Umbrella motion of the bromochloromethyl radical

Let x measure the pyramidal distortion at C in the bromochloromethyl radical (SMILES Cl[CH]Br), as mass-weighted distance from planarity along a relaxed path, in units of 0.95 √u Å. In cm⁻¹, on the whole line,

H = −18.7 d²/dx² + V, V = −1014.7x² + 2619.4x⁴.

V was fitted to B3LYP/def2-TZVPP energies for |x| ≤ 0.7 (rms error 3 cm⁻¹); the rounded numbers define H. Bound the lowest even and odd levels, E₀ and E₁, and their difference δ. All claims are about this model, not about experiment.

Bounds, including derived ones and any figure marked "at most", are rounded outwards (lower ones down, upper ones up). Widths, ratios and the percentage come from the printed numbers.

V has minima of −98.3 at x = ±0.440, with harmonic quantum 389.6. A tangent to V as a function of x² is an oscillator that lies under it:

V ≈ −118.84 + 101.164x² + 2619.4(x² − 0.213)².

Dropping the last term gives E₀ ≥ −75.4, from −118.84 + √(18.7·101.164). That falls short of the best upper bound below by 79% of the zero-point energy, 111.0. The tangent at x² = 0.29 gives E₁ ≥ 71.1, from −220.29 + 3√(18.7·504.552).

Bazley and Fox keep part of what was dropped: R² ≥ RPR for any projector P. For that take

V = −4426.786 + 5795.74x² + 2619.4(x² − 1.3)².

Its oscillator has states |n⟩ at −4426.786 + 329.212(2n + 1), and R = x² − 1.3 has ⟨n|R|n⟩ = 0.02840(2n + 1) − 1.3 and ⟨n + 2|R|n⟩ = 0.02840√((n + 1)(n + 2)). The rest of V is 2619.4R². With P on the first N states of a given parity, only finitely many levels move. For N = 1, R|0⟩ = −1.272|0⟩ + 0.04017|2⟩, so the even block is

[137.9, −133.8; −133.8, −2776.5],

with lowest eigenvalue at least −2783; the first unmoved even level is −1464. The smaller of the two bounds E₀, and is still below the tangent bound. Upper ends in the table are Ritz values in the same N + 1 states.

N | E₀ | E₁ | δ | width/final δ | time
1 | [−2783, 51] | [−2129, 236] | [−2180, 3019] | 34 | 7 ms
2 | [−1480, 21] | [−837, 177] | [−858, 1657] | 17 | 9 ms
4 | [12.637, 12.699] | [164.67, 164.97] | [151.97, 152.34] | 0.0024 | 10 ms
6 | [12.6847, 12.6868] | [164.96447, 164.96533] | [152.2776, 152.2807] | 2.0×10⁻⁵ | 10 ms
8 | [12.686583, 12.686597] | [164.965225, 164.965238] | [152.27862, 152.27866] | 2.6×10⁻⁷ | 10 ms

The two brackets separate at N = 4. At N = 2 the lower bound on E₀ is off by at most 1500 and the upper one by at most 8.4. The last row also gives E₂ in [462.82502, 462.82546] and E₃ in [807.24474, 807.24544]. Since E₀ > V(0) = 0, proved from N = 4 on, the ground state of the bromochloromethyl radical has its density's maximum at planarity, despite the barrier of 98.3 cm⁻¹.

With the same V and other masses, and R chosen afresh for each:

change | kinetic coefficient | N | E₀ | δ | lower end/152.27862
D for H throughout | 13.3 | 8 | [−1.73739, −1.73737] | [109.84, 109.85] | 0.721
T for H throughout | 11.2 | 8 | [−7.75207, −7.75205] | [92.337, 92.338] | 0.606

Gaps and ratios use the printed bounds unless stated. Intermediate decimals and uncertified values are each rounded from full precision. The final bounds are the row N = 8, and the worked block is the row N = 1.